Lehmann's bounds on two ³B₃u levels of He₂H₂⁴⁺ (square, R = 0.8 bohr)

Two electrons move in the continuum around fixed nuclei: He(1), H(1), He(2) and H(2) go round a square of side R, where R = 0.8. In atomic units Ĥ = h₁ + h₂ + 1/r₁₂, with h = −∇²/2 − 2/r_He(1) − 1/r_H(1) − 2/r_He(2) − 1/r_H(2). Energies omit the nuclear repulsion, 4·2/0.8 + 1/1.1314 + 4/1.1314 ≈ 14.419. The point group is D2h, with He(1) at (0.57, 0, 0), H(1) at (0, 0.57, 0), He(2) at (−0.57, 0, 0) and H(2) at (0, −0.57, 0). In the sector ³B₃u (transforming like x), the levels are E₀ ≤ E₁ ≤ …, with each multiplet counted once. Enclose the lowest few together.

Energy bounds are rounded outwards (lower ones and ρ down, upper ones up), and certified gaps are rounded up. The height above E₀ and its percentage come from the printed bounds.

The states of h below −0.93 are counted by the eigenvalues above 1 of its Birman–Schwinger kernel. Expanding that in 2024 Sturmians, with a bound on the rest, shows that eigenvalue number 30 is at most 0.955, so there are only 29: 7×ag + 5×b₃u + 5×b₂u + 5×b₁u + 2×b₁g + 2×b₂g + 2×b₃g + au. Gaussian orbitals |i⟩ approximate those, and 3×ag + b₁g + b₂g + b₃g + b₃u + b₁u + b₂u more allow for correlation. Bounds on their residuals prove h ≥ Σ eᵢ|i⟩⟨i| − 0.93(1 − P), where P projects on all 38. These are the main ones used below, with their radius about the centre of charge, their mean inverse distance from each kind of centre (which shows where they sit) and their e:

orbital | √⟨r²⟩ | ⟨1/r_He(1)⟩ | ⟨1/r_H(1)⟩ | e
1ag | 0.716 | 1.66 | 1.46 | −6.931
1b₃u | 0.947 | 1.68 | 1.08 | −4.800
2ag | 1.8 | 0.73 | 0.71 | −2.667
3ag | 1.6 | 0.88 | 0.84 | −2.287
2b₃u | 2.3 | 0.65 | 0.54 | −1.996
3b₃u | 3.1 | 0.40 | 0.39 | −1.156
4b₃u | 3.2 | 0.37 | 0.36 | −1.118
5b₃u | 4.1 | 0.36 | 0.32 | −1.112

Without repulsion a configuration has its bare energy, the sum of its e. A state with an electron outside P is only known to lie above −6.931 − 0.93 = −7.861, a ceiling on every bound from these orbitals. Bazley's projection restores part of the repulsion: by Cauchy–Schwarz, 1/r₁₂ is at least the operator that is (Q r₁₂ Q)⁻¹ on a set Q of configurations and 0 elsewhere, so that replacement lowers every level.

Alone in Q, a configuration is lifted by 1/⟨r₁₂⟩, which is less than its true ⟨1/r₁₂⟩, while the others stay at their bare energies. The lowest few are:

sector | configuration | bare | ⟨r₁₂⟩ | bare + 1/⟨r₁₂⟩ | ⟨1/r₁₂⟩
³B₃u | 1ag 1b₃u | −6.931 − 4.800 = −11.731 | 1.293 | −10.96 | 0.883
³B₃u | 1ag 2b₃u | −6.931 − 1.996 = −8.927 | 2.253 | −8.48 | 0.529
³B₃u | 1ag 3b₃u | −6.931 − 1.156 = −8.087 | 2.963 | −7.75 | 0.391
³B₃u | 1ag 4b₃u | −6.931 − 1.118 = −8.049 | 3.110 | −7.73 | 0.369
³B₃u | 1ag 5b₃u | −6.931 − 1.112 = −8.043 | 3.960 | −7.79 | 0.318
³B₃u | 1b₃u 2ag | −4.800 − 2.667 = −7.467 | 1.942 | −6.95 | 0.630
³B₃u | 1b₃u 3ag | −4.800 − 2.287 = −7.087 | 1.825 | −6.54 | 0.655

That projection supplies a ρ ≤ Eₙ. Take the lowest n Ritz functions ψ of K correlated Gaussians, with upper bounds λ and residuals r = (Ĥ − λ)ψ. If their matrix of (Ĥ − x)(Ĥ − ρ) has k negative eigenvalues, then at least k levels lie between x and ρ, so Eₙ₋ₖ > x. That is Lehmann's bound. Even with half its kinetic energy, h is certified to stay above −9. So with T the electrons' kinetic energy and any s > 0, Ĥ + c ≥ (T + s)/2 for c = 18 + s/2. Dividing the product by Ĥ + c gives a weighted bound, in which (ρ + c)μ takes the place of ‖r‖² when x is near λ, for a certified μ ≥ 2⟨r|(T + s)⁻¹|r⟩. For comparison, "one by one" estimates the gap from applying that to single functions from the top down, each taking as its ρ the better of the result for the level above and Bazley's bound on it.

³B₃u has 10·6 (ag⊗b₃u) + 6·3 (b₂u⊗b₁g) + 6·3 (b₁u⊗b₂g) + 3·1 (b₃g⊗au) = 99 configurations. With Q made from the lowest orbitals:

orbitals | size of Q | E₀ ≥ | E₁ ≥ | E₂ ≥
2 | 1 | −10.958 | −8.927 | −8.087
6 | 3 | −10.936 | −8.927 | −8.087
9 | 8 | −10.926 | −8.471 | −8.087
13 | 12 | −10.926 | −8.471 | −8.087
29 | 57 | −10.917 | −8.457 | ceiling
33 | 77 | −10.899 | −8.451 | ceiling
38 | 99 | −10.881 | −8.433 | ceiling

Take n = 2, ρ = −7.861, s = 5 and c = 20.5. In brackets is each Ritz value's gap to its weighted lower bound, with both rounded outwards:

K | λ₀ | λ₁ | seconds
8 | −10.828 (0.302) | −8.354 (2.613) | 0.9
16 | −10.856 (0.093) | −8.408 (0.763) | 2.2
32 | −10.864 (0.020) | −8.422 (0.105) | 5.0
64 | −10.8664 (0.0026) | −8.4248 (0.0185) | 15
128 | −10.86669 (0.00034) | −8.4251 (0.0021) | 49
256 | −10.866725 (0.000038) | −8.42521 (0.00032) | 200

At K = 256, the certified gaps compare with the estimates from the matrix's diagonal alone:

level | ‖r‖²/(ρ − λ) | unweighted gap | μ(ρ + c)/(ρ − λ) | weighted gap | one by one
E₀ | 0.157/3.005725 ≈ 0.052 | 0.053 | 8.83×10⁻⁶·12.639/3.005725 ≈ 3.7×10⁻⁵ | 0.000038 | 4.4×10⁻⁵
E₁ | 0.185/0.56421 ≈ 0.33 | 0.33 | 1.40×10⁻⁵·12.639/0.56421 ≈ 0.00031 | 0.00032 | 0.00031

level | leading configurations (uncertified) | best enclosure | height above E₀
E₀ | 1ag 1b₃u over 99% | [−10.866763, −10.866725] | —
E₁ | 1ag 2b₃u 97% | [−8.42553, −8.42521] | [2.441195, 2.441553] (±0.0073%)